Barta and Temple with polynomials for a quartic potential in a disc

(a) A particle in the unit disc, with ψ = 0 on the boundary, has H = −∇² + V with V = 8r⁴ (ħ²/2m = 1). E₀ is its lowest energy with angular momentum ℓ = 1. Enclose E₀.
(b) As in (a), with V = 12r⁴.
(c) As in (a), with V = 30r⁴.

Bounds are rounded outwards (lower ones down, upper ones up), the second level without V is rounded down, and energy variances are rounded up. Gaps and percentages come from the rounded numbers as printed.

(a) Writing ψ = re^(iθ)f(r) makes f a radial function in 4 dimensions, with ∇²f = f″ + 3f′/r and weight r³.

If f > 0 inside, Barta's inequality gives E₀ ≥ inf U, where U = Hf/f.

For f = (1 − r²)(1 − r²/2) = 1 − 3r²/2 + r⁴/2, Hf = 12 − 12r² + 8r⁴ − 12r⁶ + 4r⁸, and
  (2 − r²)(U − 12) = 12r² + 16r⁴ − 8r⁶ = r⁴(16 − 8r²) + 12r² ≥ 0
so E₀ ≥ 12.

Without V the second level of this sector is j² > 49, with j the second zero of the Bessel function of order 1. As
  V = 8r⁴ ≥ 0
H's second level is E₁ ≥ 49 = ρ. If E₁ ≥ ρ, then (H − E₀)(H − ρ) ≥ 0, so a state of mean energy η < ρ and variance σ² gives Temple's bounds η − σ²/(ρ − η) ≤ E₀ ≤ η.

For f = 1 − 15r²/8 + 9r⁴/8 − r⁶/4, (H − 16)f = −1 + 3r² + 2r⁴ − 11r⁶ + 9r⁸ − 2r¹⁰. Averaging over the normalized measure, ⟨rⁿ⟩ = 4/(n + 4). Then
  ‖f‖² = ⟨1 − 15r²/4 + 369r⁴/64 − 151r⁶/32 + 141r⁸/64 − 9r¹⁰/16 + r¹²/16⟩ = 1 − 5/2 + 369/128 − 151/80 + 47/64 − 9/56 + 1/64 = 379/4480
  (f, (H − 16)f) = ⟨−1 + 39r²/8 − 19r⁴/4 − 89r⁶/8 + 249r⁸/8 − 127r¹⁰/4 + 133r¹²/8 − 9r¹⁴/2 + r¹⁶/2⟩ = −1 + 13/4 − 19/8 − 89/20 + 83/8 − 127/14 + 133/32 − 1 + 1/10 = −17/1120
  ‖(H − 16)f‖² = ⟨1 − 6r² + 5r⁴ + 34r⁶ − 80r⁸ + 14r¹⁰ + 145r¹² − 206r¹⁴ + 125r¹⁶ − 36r¹⁸ + 4r²⁰⟩ = 1 − 4 + 5/2 + 68/5 − 80/3 + 4 + 145/4 − 412/9 + 25 − 72/11 + 2/3 = 53/1980
so η = 16 + (−17/1120)/(379/4480) = 5996/379 and σ² = (53/1980)/(379/4480) − (68/379)² < 0.285. Thus E₀ ≥ 5996/379 − 0.285/(49 − 5996/379) > 15.81199.

So 15.81199 ≤ E₀ ≤ 15.82059, a gap of 0.059% of the kinetic energy (14.7). Numerically (uncertified) E₀ ≈ 15.812699. On the same scale the lower bounds 12.00000 and 15.81199 miss it by 26% and 0.0048%, and the upper by 0.054%.

(b) For f = (1 − r²)(1 − r²/2) = 1 − 3r²/2 + r⁴/2, Hf = 12 − 12r² + 12r⁴ − 18r⁶ + 6r⁸, and
  (2 − r²)(U − 12) = 12r² + 24r⁴ − 12r⁶ = r⁴(24 − 12r²) + 12r² ≥ 0
so E₀ ≥ 12.

For f = (1 − r²)(1 − 26r²/25 + 39r⁴/100) = 1 − 51r²/25 + 143r⁴/100 − 39r⁶/100, Hf = 408/25 − 858r²/25 + 768r⁴/25 − 612r⁶/25 + 429r⁸/25 − 117r¹⁰/25, and
  (1 − r)(1 + r)(100 − 104r² + 39r⁴)(U − 65/4) = 7 − 117r² + 2993r⁴/4 − 7257r⁶/4 + 1716r⁸ − 468r¹⁰ = (r² − 3/5)²[(r² − 1/8)²(5187/5 − 468r²) + 22949/8000 + 2469r²/400] + (r² − 33/200)² + 20939/200000 ≥ 0
so E₀ ≥ 65/4 = 16.25.

As
  V = 12r⁴ ≥ 0
H's second level is E₁ ≥ 49 = ρ.

For f = 1 − 2r² + 4r⁴/3 − r⁶/3, (H − 16)f = 20r⁴/3 − 56r⁶/3 + 16r⁸ − 4r¹⁰. Averaging over the normalized measure, ⟨rⁿ⟩ = 4/(n + 4). Then
  ‖f‖² = ⟨1 − 4r² + 20r⁴/3 − 6r⁶ + 28r⁸/9 − 8r¹⁰/9 + r¹²/9⟩ = 1 − 8/3 + 10/3 − 12/5 + 28/27 − 16/63 + 1/36 = 293/3780
  (f, (H − 16)f) = ⟨20r⁴/3 − 32r⁶ + 560r⁸/9 − 568r¹⁰/9 + 320r¹²/9 − 32r¹⁴/3 + 4r¹⁶/3⟩ = 10/3 − 64/5 + 560/27 − 1136/63 + 80/9 − 64/27 + 4/15 = 26/945
  ‖(H − 16)f‖² = ⟨400r⁸/9 − 2240r¹⁰/9 + 5056r¹²/9 − 1952r¹⁴/3 + 1216r¹⁶/3 − 128r¹⁸ + 16r²⁰⟩ = 400/27 − 640/9 + 1264/9 − 3904/27 + 1216/15 − 256/11 + 8/3 = 8/495
so η = 16 + (26/945)/(293/3780) = 4792/293 and σ² = (8/495)/(293/3780) − (104/293)² < 0.0826. Thus E₀ ≥ 4792/293 − 0.0826/(49 − 4792/293) > 16.35241.

So 16.35241 ≤ E₀ ≤ 16.35495, a gap of 0.017% of the kinetic energy (14.8). Numerically (uncertified) E₀ ≈ 16.353916. On the same scale the lower bounds 12.00000, 16.25000 and 16.35241 miss it by 29%, 0.70% and 0.010%, and the upper by 0.0070%.

(c) For f = (1 − r²)(1 − r²/2) = 1 − 3r²/2 + r⁴/2, Hf = 12 − 12r² + 30r⁴ − 45r⁶ + 15r⁸, and
  (2 − r²)(U − 12) = 12r² + 60r⁴ − 30r⁶ = r⁴(60 − 30r²) + 12r² ≥ 0
so E₀ ≥ 12.

For f = (1 − r²)(1 − 53r²/40 + 5r⁴/8) = 1 − 93r²/40 + 39r⁴/20 − 5r⁶/8, Hf = 93/5 − 234r²/5 + 60r⁴ − 279r⁶/4 + 117r⁸/2 − 75r¹⁰/4, and
  (1 − r)(1 + r)(40 − 53r² + 25r⁴)(U − 55/3) = 32/3 − 167r² + 970r⁴ − 6995r⁶/3 + 2340r⁸ − 750r¹⁰ = (r² − 3/20)²[(r² − 7/12)²(1112 − 750r²) + 128(r² − 511/1024)² + 22483/368640] + 8(r² − 2/5)² + 7409/48000 + 973r²/3200 ≥ 0
so E₀ ≥ 55/3 > 18.3333.

As
  V = 30r⁴ ≥ 0
H's second level is E₁ ≥ 49 = ρ.

For f = 1 − 9r²/4 + 7r⁴/4 − r⁶/2, (H − 19)f = −1 + 3r²/4 + 83r⁴/4 − 58r⁶ + 105r⁸/2 − 15r¹⁰. Averaging over the normalized measure, ⟨rⁿ⟩ = 4/(n + 4). Then
  ‖f‖² = ⟨1 − 9r²/2 + 137r⁴/16 − 71r⁶/8 + 85r⁸/16 − 7r¹⁰/4 + r¹²/4⟩ = 1 − 3 + 137/32 − 71/20 + 85/48 − 1/2 + 1/16 = 31/480
  (f, (H − 19)f) = ⟨−1 + 3r² + 277r⁴/16 − 823r⁶/8 + 3503r⁸/16 − 245r¹⁰ + 1237r¹²/8 − 105r¹⁴/2 + 15r¹⁶/2⟩ = −1 + 2 + 277/32 − 823/20 + 3503/48 − 70 + 1237/32 − 35/3 + 3/2 = −1/40
  ‖(H − 19)f‖² = ⟨1 − 3r²/2 − 655r⁴/16 + 1177r⁶/8 + 3817r⁸/16 − 9193r¹⁰/4 + 22081r¹²/4 − 13425r¹⁴/2 + 17985r¹⁶/4 − 1575r¹⁸ + 225r²⁰⟩ = 1 − 1 − 655/32 + 1177/20 + 3817/48 − 9193/14 + 22081/16 − 4475/3 + 3597/4 − 3150/11 + 75/2 = 1531/36960
so η = 19 + (−1/40)/(31/480) = 577/31 and σ² = (1531/36960)/(31/480) − (12/31)² < 0.492. Thus E₀ ≥ 577/31 − 0.492/(49 − 577/31) > 18.5967.

So 18.5967 ≤ E₀ ≤ 18.6130, a gap of 0.11% of the kinetic energy (15.1). Numerically (uncertified) E₀ ≈ 18.60788. On the same scale the lower bounds 12.0000, 18.3333 and 18.5967 miss it by 44%, 1.8% and 0.074%, and the upper by 0.034%.